Josephson array at offset charge 1/4 on the square lattice: moment bootstrap

On the infinite square lattice, each site has a phase θ and an integer charge n = −i∂/∂θ. A site has 4 neighbours. With ν = n − 1/4 and θ_ij = θ_i − θ_j,
H = ½ Σ ν_i² − ½ Σ_⟨ij⟩ cos θ_ij.
Bound the ground-state energy per site, e.

Bounds and proved ranges are rounded outwards (lower ends down, upper ends up). Gaps come from the rounded bounds.

A first lower bound is an uncertainty relation. Let C + iS = ½ Σ_j exp i(θ − θ_j) around a site, so that C² + S² ≤ 4. For A = ν − i(0.4)S, A†A ≥ 0 reads ν² ≥ 0.4C − 0.16S². A site's energy is at least ½ν² − ½C ≥ 0.08C² − 0.3C − 0.32, so e ≥ −0.60125. Using instead ν² ≥ 1/16 and C ≤ 2 gives −31/32.

Trial states give the upper bounds −0.355 from a mean-field product with ⟨n⟩ = 0.24 and |⟨exp iθ⟩| = 0.79; −0.365 from a product of clusters of 4 sites.

The bootstrap works with the moments of a large periodic lattice's ground state, which stays a ground state when averaged over the space group, complex conjugation and the global phase. Let 1 be a neighbour of site 0, with a prime for another such neighbour, and average over the choices. Products are Weyl-ordered. Then
e = ½⟨ν²⟩ − ⟨cos(θ₀ − θ₁)⟩.
Minimizing this under constraints that the ground state obeys gives a lower bound. For any operators O, the matrix ⟨O†O′⟩ is positive (positivity), and ⟨[H, O]⟩ = 0 (stationarity). As no O can lower the energy, the matrix G(O, O′) = ½⟨O†[H, O′] + O′†[H, O]⟩ is positive too (stability). For example,
⟨[H, ν₀ exp i(θ₀ − θ₁)]⟩ = −1/4 − ¾⟨cos(θ₁ − θ₁′)⟩ − ⟨ν₀ν₁ cos(θ₀ − θ₁)⟩ + ⟨ν₀² cos(θ₀ − θ₁)⟩ + ¼⟨cos(2θ₀ − 2θ₁)⟩ + ¾⟨cos(2θ₀ − θ₁ − θ₁′)⟩ = 0
G(exp(iθ), exp(iθ)) = 1/2 + ⟨ν⟩
G(exp(−iθ), exp(−iθ)) = 1/2 − ⟨ν⟩
G(exp i(θ₀ − θ₁), exp i(θ₀ − θ₁)) = 1

The first rung is positivity for the operators 1, ν₀, and ν_j and exp ±iθ_0j for the 4 neighbours j of site 0. Later rungs add stationarity and stability, which grow with the moments in use, and these groups of operators (not counting any that the first rung has):
phases (25 operators): exp iθ within three steps
far (32 operators): ν and exp iθ_ij on bonds with an end within one step
two-step (28 operators): exp iθ_ik for two-step paths ijk that contain site 0
doubles (44 operators): exp 2iθ_ij on bonds at site 0, and exp ±i(θ_ji + θ_jk) for paths ijk that contain site 0
kicks (52 operators): exp iθ_i times 1, ν_i, ν_j or exp iθ_ij, and adjoints, on the same bonds
currents (16 operators): ν_i exp ±iθ_ij there
integers: ⟨O†N(N − 1)O′⟩ is positive for phase factors O, as N = n₀ or n₀ + n_j is a whole number
Each dual certificate is checked in interval arithmetic. Its residual is controlled by a priori bounds from ⟨ν²⟩ ≤ 2.1, which holds because e is at most the energy of n = 0.

Each row keeps the earlier constraints. Where there was a choice, the first column shows the gap that each candidate would leave, and the best was taken. Gaps to −0.365 are relative to the best trial state's gain over the state n = 0, which is 1/32 + 0.365 ≈ 0.396.
gap if added | added | moments | largest matrix | e ≥ | gap | seconds (other candidates excluded)
– | first rung | 14 | 14 | −0.509 | 36% | 0.01
phases 36%, far 32%, two-step 27%, doubles 22%, kicks 20%, currents 20%, integers 36%, stationarity 36%, stability 36% | kicks | 48 | 26 | −0.443 | 20% | 0.03
phases 20%, far 17%, two-step 18%, doubles 20%, currents 20%, integers 20%, stationarity 19%, stability 20% | far | 80 | 46 | −0.431 | 17% | 0.08
phases 17%, two-step 16%, doubles 16%, currents 14%, integers 17%, stationarity 16%, stability 17% | currents | 112 | 62 | −0.422 | 14% | 0.1
phases 14%, two-step 13%, doubles 12%, integers 14%, stationarity 13%, stability 14% | doubles | 264 | 106 | −0.413 | 12% | 0.4
phases 12%, two-step 11%, integers 12%, stationarity 12%, stability 12% | two-step | 373 | 134 | −0.410 | 11% | 0.8
phases 11%, integers 11%, stationarity 11%, stability 11% | stationarity | 373 | 134 | −0.409 | 11% | 0.5
phases 11%, integers 11%, stability 11% | phases | 395 | 134 | −0.409 | 11% | 0.7
integers 11%, stability 11% | integers | 493 | 134 | −0.409 | 11% | 0.8
– | stability | 568 | 134 | −0.409 | 11% | 1
The last rung has 39 stationarity equations. Its gap is 14% without currents, 13% without far, 12% without two-step, 12% without doubles and still 11% without any one of stationarity, kicks, phases, integers or stability.

Some optimal moments of the first and last rungs follow. They are uncertified, and quantities at an optimum use their unrounded values. Extremizing a moment on the last rung, with the energy held below the best trial state's, proves a range for it. A dash marks a first-rung moment that isn't in e.
moment | first rung | last rung | proved range
⟨ν⟩ | – | 0.00 | −0.15 to 0.18
⟨ν²⟩ | 0.36 | 0.51 | 0.42 to 0.68
⟨cos(θ₀ − θ₁)⟩ | 0.69 | 0.66 | 0.57 to 0.71
⟨ν₀ν₁⟩ | – | −0.09 | −0.20 to −0.002
⟨cos(2θ₀ − 2θ₁)⟩ | – | 0.19 | 0.10 to 0.24
The mean charge ⟨n⟩ = ⟨ν⟩ + 1/4 is strictly between 0 and 1, which excludes a Mott insulator of integer filling. In all, −0.409 ≤ e ≤ −0.365. Fitted to the last rung's moments, the operator A ≈ ν₀ − 0.4i Σ_j sin θ_0j + 0.047i Σ_j sin 2θ_0j has ⟨A†A⟩ = 0.013 before rounding, against 0.51 for its first term alone, so its square is a nearly tight constraint.

With kicks, far, currents, doubles and two-step added, at other Josephson couplings:
factor | e ≥ | trial state's e | ⟨ν⟩
1/4 | −0.022 | 0.017 | −0.28 to 0.28
1/2 | −0.117 | −0.077 | −0.28 to 0.28
2 | −1.126 | −1.079 | −0.31 to 0.31
4 | −2.731 | −2.651 | −0.40 to 0.40